Boundary terms in a cluster bound for the extended Hubbard model of poly(ethynylene amine)

An infinite chain of C2HN units is modelled by one π orbital on each of the sites A, B (carbon); C (NH). Each cell's bonds, with the far end's cell offset in brackets, are of two types:
  α: A–B, with t = 3
  β: B–C, C–A(1), with t = 2.1
Each site has two bonds.

  H = Σ_bonds [−t T_ij + V q_i q_j] + Σ_sites [(U/2) q_i² + ε q_i],

with T_ij = Σ_σ (c†_iσ c_jσ + h.c.) and q_i = n_i − Z_i. Here V = 1.5 and U = 6; ε = 0, Z = 1 on A and B; ε = −1, Z = 2 on C. Energies are in eV. There are n = 4/3 electrons per site, or 4 per cell, and e is the ground-state energy per site.

Take the cluster B0 C0 A1 B1 C1, with sites numbered 1 to 5 in that order. Sites are named by position, so B1 is site B of cell 1. Which equalities between the means of equivalent operators raise its lower bound on e most, starting from equal weights?

Bounds are rounded outwards (lower ones down, upper ones up). Gaps and percentages come from the printed numbers.

Averaging a ground state over the lattice's symmetries keeps its energy and gives equivalent terms equal means. The equivalent sites are A ~ B. So if a cluster operator h has the same total coefficient, for each type of term, as one cell of H − μ Σ q_i, then 3e = ⟨h⟩, which is at least the lowest level λ of h over all sectors of particle number and Sᶻ. Each bound has its own best μ, and a cluster's means refer to a mixture of the lowest states of h with the right density. The cluster has the bonds α 34, β 12 23 45. Equal weights give
  h = −3 T_34 − 1.4(T_12 + T_23 + T_45) + 2(q_1² + q_3² + q_4²) + 1.5(q_2² + q_5²) + 1.5 q_3 q_4 + (q_1 q_2 + q_2 q_3 + q_4 q_5) − 0.5(q_2 + q_5) − μ[0.5(q_2 + q_5) + (2/3)(q_1 + q_3 + q_4)],
and e ≥ −2.0381 at μ ≈ −0.19. The largest sector has 100 states. Some of the means that should agree are (uncertified)
  q_1² 0.159, q_3² 0.414, q_4² 0.412;
  q_2² 0.230, q_5² 0.064;
  q_2 −0.216, q_5 −0.063;
  T_12 0.754, T_23 0.459, T_45 0.487;
  q_1 q_2 −0.136, q_2 q_3 −0.055, q_4 q_5 −0.036;
  q_1 0.112, q_3 0.073, q_4 0.025.

Upper bounds come from trial states. Uncorrelated sites, filled at random so as to minimize just the on-site terms, have energy 0. A Hartree–Fock state with no appreciable local spins and about equal densities on equivalent sites gives e ≤ −1.6335. A matrix-product state of bond dimension 16 gives e ≤ −1.7579. A gap is the distance from a lower bound to −1.7579, relative to the energy 1.7579 gained over the uncorrelated sites.

If operators F and G are equivalent in the lattice, a multiple of F − G may be added to h, and the best one forces ⟨F⟩ = ⟨G⟩. We write S_i for the spin at i, X_ij = Σ_σ (c†_iσ c_jσ + h.c.)(n_i,−σ − ½), Y_ij = Σ_σ (c†_iσ c_jσ + h.c.)(n_i,−σ − n_j,−σ)² and S_ij = ½ c†_i σ c_j + h.c. (σ being the Pauli matrices). For the five types of operator whose means disagree most, among simple ones on up to three orbitals, imposing just the most violated relation gives
  q_2² T_34 − q_5² T_34, with mean 0.312: e ≥ −1.9918;
  T_12 − T_23, with mean 0.295: e ≥ −2.0165;
  q_5 T_34 − q_2 T_34, with mean 0.294: e ≥ −1.9918;
  q_3² − q_1², with mean 0.255: e ≥ −1.9614;
  X_12 − X_45, with mean 0.242: e ≥ −1.9667.
Each step below makes such trials and keeps the best, reoptimizing all coefficients. An arrow is a translation, and ~ another symmetry.
step | F | G | their sites | ⟨F⟩, ⟨G⟩ before | both after | lower bound | its rise as a share of the starting gap
1 | q_3² | q_1² | A1 ~ B0 | 0.414, 0.159 | 0.355 | −1.9614 | 27%
2 | q_5 T_34 | q_2 T_34 | C1 A1 B1 ~ C0 A1 B1 | −0.070, −0.615 | −0.316 | −1.8446 | 42%
3 | X_12 | X_32 | B0 C0 ~ A1 C0 | 0.272, 0.043 | 0.092 | −1.8072 | 13%
4 | X_54 | X_23 | C1 B1 ~ C0 A1 | 0.294, 0.206 | 0.242 | −1.7975 | 3.5%
5 | q_1 | q_4 | B0 → B1 | 0.133, 0.045 | 0.095 | −1.7912 | 2.2%
6 | q_4 | q_3 | B1 ~ A1 | 0.095, 0.038 | 0.074 | −1.7863 | 1.7%
7 | Y_24 | Y_35 | C0 B1 ~ A1 C1 | −0.207, −0.219 | −0.212 | −1.7860 | 0.1%
8 | q_2² T_45 | q_5² T_23 | C0 B1 C1 ~ C1 C0 A1 | 0.096, 0.088 | 0.092 | −1.7855 | 0.2%
9 | q_1² T_23 | q_3² T_12 | B0 C0 A1 ~ A1 B0 C0 | 0.210, 0.196 | 0.202 | −1.7853 | 0.1%
10 | q_5² S_3·S_4 | q_2² S_3·S_4 | C1 A1 B1 ~ C0 A1 B1 | −0.028, −0.034 | −0.031 | −1.7840 | 0.5%
11 | S_4·S_35 | S_3·S_24 | B1 A1 C1 ~ A1 C0 B1 | −0.187, −0.197 | −0.192 | −1.7837 | 0.1%
12 | q_1 q_2² | q_3 q_2² | B0 C0 ~ A1 C0 | 0.069, 0.065 | 0.066 | −1.7835 | 0.1%

Steps 2, 3, 4, 7, 8, 9, 10, 11 and 12 bring in operators that h did not contain. Rounded to three decimals, the final certificate, at μ = 1.974, adds to h
  1.944(q_3² − q_1²) + 0.835(q_5 T_34 − q_2 T_34) + 0.257(X_12 − X_32) + 0.577(X_54 − X_23) + 0.924(q_1 − q_4) + 0.418(q_4 − q_3) + 0.16(Y_24 − Y_35) + 0.442(q_2² T_45 − q_5² T_23) + 0.063(q_1² T_23 − q_3² T_12) + 1.41(q_5² S_3·S_4 − q_2² S_3·S_4) + 0.158(S_4·S_35 − S_3·S_24) + 0.41(q_1 q_2² − q_3 q_2²).
With 0, 1, 2, … electrons the lowest levels are about 35.40, 21.81, 11.22, 3.04, −3.44, −4.83, −5.351, −5.350, −5.349, −2.66, 3.55. The proved minimum gives e ≥ −5.3506/3 ≥ −1.7836. A separate certificate, not shown, has less rounded coefficients, and its own minimum over all particle numbers gives −1.7835.

Optimizing the weights of H's terms imposes 10 relations and gives −1.7837. Whole families, with P_ij = c†_i↑ c†_i↓ c_j↓ c_j↑ + h.c. and R_kij = c†_k↑ c†_k↓ (c_i↓ c_j↑ + c_j↓ c_i↑) + h.c., add to that:
family | more relations | lower bound | share of that gap closed
+ X_ij | 9 | −1.7828 | 3.5%
+ Y_ij | 3 | −1.7830 | 2.7%
+ S_i·S_j | 3 | −1.7832 | 1.9%
+ q_k T_ij | 7 | −1.7832 | 1.9%
+ q_i q_j² | 9 | −1.7832 | 1.9%
+ q_i² q_j² | 3 | −1.7834 | 1.2%
+ S_k·S_ij | 7 | −1.7835 | 0.8%
+ q_k² S_i·S_j | 7 | −1.7835 | 0.8%
+ q_k² T_ij | 7 | −1.7835 | 0.8%
+ R_kij | 7 | −1.7836 | 0.4%
+ P_ij | 3 | −1.7836 | 0.4%
+ q_k S_i·S_j | 7 | −1.7836 | 0.4%
+ the families on up to two orbitals together | 32 | −1.7826 | 4.3%
+ the families on up to three orbitals together | 76 | −1.7826 | 4.3%
The first eight families' largest mismatches at the optimized weights are X_12 0.099 against X_45 0.085; Y_45 0.215 against Y_12 0.199; S_1·S_2 −0.023 against S_4·S_5 −0.027; q_3 T_12 0.093 against q_1 T_23 0.083; q_5 q_4² −0.075 against q_2 q_1² −0.079; q_1² q_2² 0.083 against q_2² q_3² 0.080; S_3·S_12 0.039 against S_1·S_23 0.034; q_3² S_1·S_2 −0.010 against q_1² S_2·S_3 −0.012.
The families q_i q_j, q_k q_i q_j and T_ij, with four relations in all, gain next to nothing alone and have no row. The last row took 2 s from a warm start, and the twelve chosen relations reach 99.6% of its gain over their starting point.

The gap 0.0247 of the best bound splits among the terms of H by the difference of their uncertified means:
term | coefficient per site | mean in the bound | in the best trial state | part of the gap
q_i² on A and B | 2 | 0.35822 | 0.35206 | −0.0123
q_i² on C | 1 | 0.15262 | 0.13149 | −0.0211
q_i on C | −1/3 | −0.14685 | −0.12724 | −0.0065
T_ij on α bonds | −1 | 1.72471 | 1.75037 | −0.0257
q_i q_j on α bonds | 0.5 | −0.27348 | −0.28162 | −0.0041
T_ij on β bonds | −1.4 | 0.55582 | 0.49655 | 0.0830
q_i q_j on β bonds | 1 | −0.06094 | −0.04967 | 0.0113
These approximate parts add up to 0.0246.

Result: −1.7826 ≤ e ≤ −1.7579 eV, a gap of 1.4%. The lower bound comes from adding the families on up to two orbitals together, by a separate certificate that is not shown. The best mean-field energy found, −1.6335, is too high by 0.1244 to 0.1491.